Jaynes–Cummings–Hubbard model on the simple cubic lattice at filling 2

Each site of the infinite simple cubic lattice holds any number of photons a, and one two-level atom with lowering operator σ, so that n = a†a + σ†σ counts excitations. A site has 6 neighbours.
H = −Σ_⟨ij⟩ K_ij + Σ u_i, with K_ij = a_i†a_j + h.c. and u = −50σ†σ − 100(a†σ + σ†a).
Bound e, the lowest energy per site at mean density ⟨n⟩ = 2.

Bounds and percentage ranges are rounded outwards (lower ends down, upper ends up), and the tail's coefficients down. Gaps and other percentages come from the printed numbers.

Anderson's bound writes H as a sum of overlapping cluster Hamiltonians h, each at least its lowest level. A chemical potential handles the density: replacing u by v = u + 40n shifts e by 80. Each h conserves N = Σ n, so small N can be diagonalized (levels at or near the minimum are rounded down, to certified floors). For the tail of large N, h is bounded by a sum of one-site floors, since ±K_ij ≤ n_i + n_j, and a tangent to the lower polariton, −25 − √(625 + 10000n), gives u ≥ −43245/332 − (2000/83)n.
A bond has h = −K₁₂ + (1/6)(v₁ + v₂). For N = 0…7 the lowest levels are 0, −15.065, −29.43, −30.858, −31.4646, −31.349, −30.713, −29.677. For whole n the floor is (137/83)n − 21.71 ≥ 1.6n − 21.71 on each end, so h ≥ 1.6N − 43.42, which is at least −30.62 from N = 8 on. So e ≥ −80 + 3 × (−31.4646) ≥ −174.394.

Trial states bound e from above. The best Gutzwiller product of one-site states that was found has probabilities P(0), P(1), … ≈ <0.001, 0.254, 0.522, 0.194, 0.028, 0.002, <0.001, … with |⟨a⟩| = 1.08 and |⟨σ⟩| = 0.38. From its unrounded amplitudes, on-site energy −166.0637 and hopping −6.9508 give e ≤ −173.014. Products of clusters of 2 sites, holding 1/6 of the bonds, give −173.027. Those of 3 sites, holding 2/9 of the bonds, give −173.032.

In the table, a cluster's bonds first have equal weights within a class, each with its share of its ends. Then each u, n and bond gets its own weight. The chemical potential is optimized for every entry. Sectors up to the listed N are certified one by one, on symmetric states, which hold the lowest level by Perron–Frobenius. Gaps from the reweighted bounds to −173.032 are relative to T = 6.95, the size of the hopping energy in the cluster product.
clusters | sites | N ≤ | states in the largest sector | e ≥ (equal) | e ≥ (reweighted) | gap | seconds
bonds | 2 | 18 | 37 | −174.394 | −174.394 | 20% | 0.06
pairs of adjacent bonds | 3 | 19 | 742 | −173.901 | −173.879 | 12% | 1
4-rings | 4 | 16 | 1517 | −173.679 | −173.679 | 9.3% | 0.4

At the optimum the 4-site cluster has N = 8, and P(n) ≈ 0.001, 0.219, 0.575, 0.190, 0.015, <0.001, …, against <0.001, 0.253, 0.524, 0.194, 0.027, 0.002, <0.001, … in the cluster product. Thus −173.679 ≤ e ≤ −173.032, and the Gutzwiller bound is too high by 0.25% to 9.6% of T.

With the hopping scaled by s, using reweighted 4-rings:
s | e ≥ | Gutzwiller e ≤
1/4 | −169.042 | −168.661
1/2 | −170.286 | −169.766
3/4 | −171.913 | −171.318
5/4 | −175.510 | −174.781
3/2 | −177.382 | −176.592
2 | −181.206 | −180.301
As e is concave in s, the true hopping energy at s = 1 is at least (−181.206 + 173.032)/1 = −8.174 and at most (−173.032 + 170.286)/0.5 = −5.492.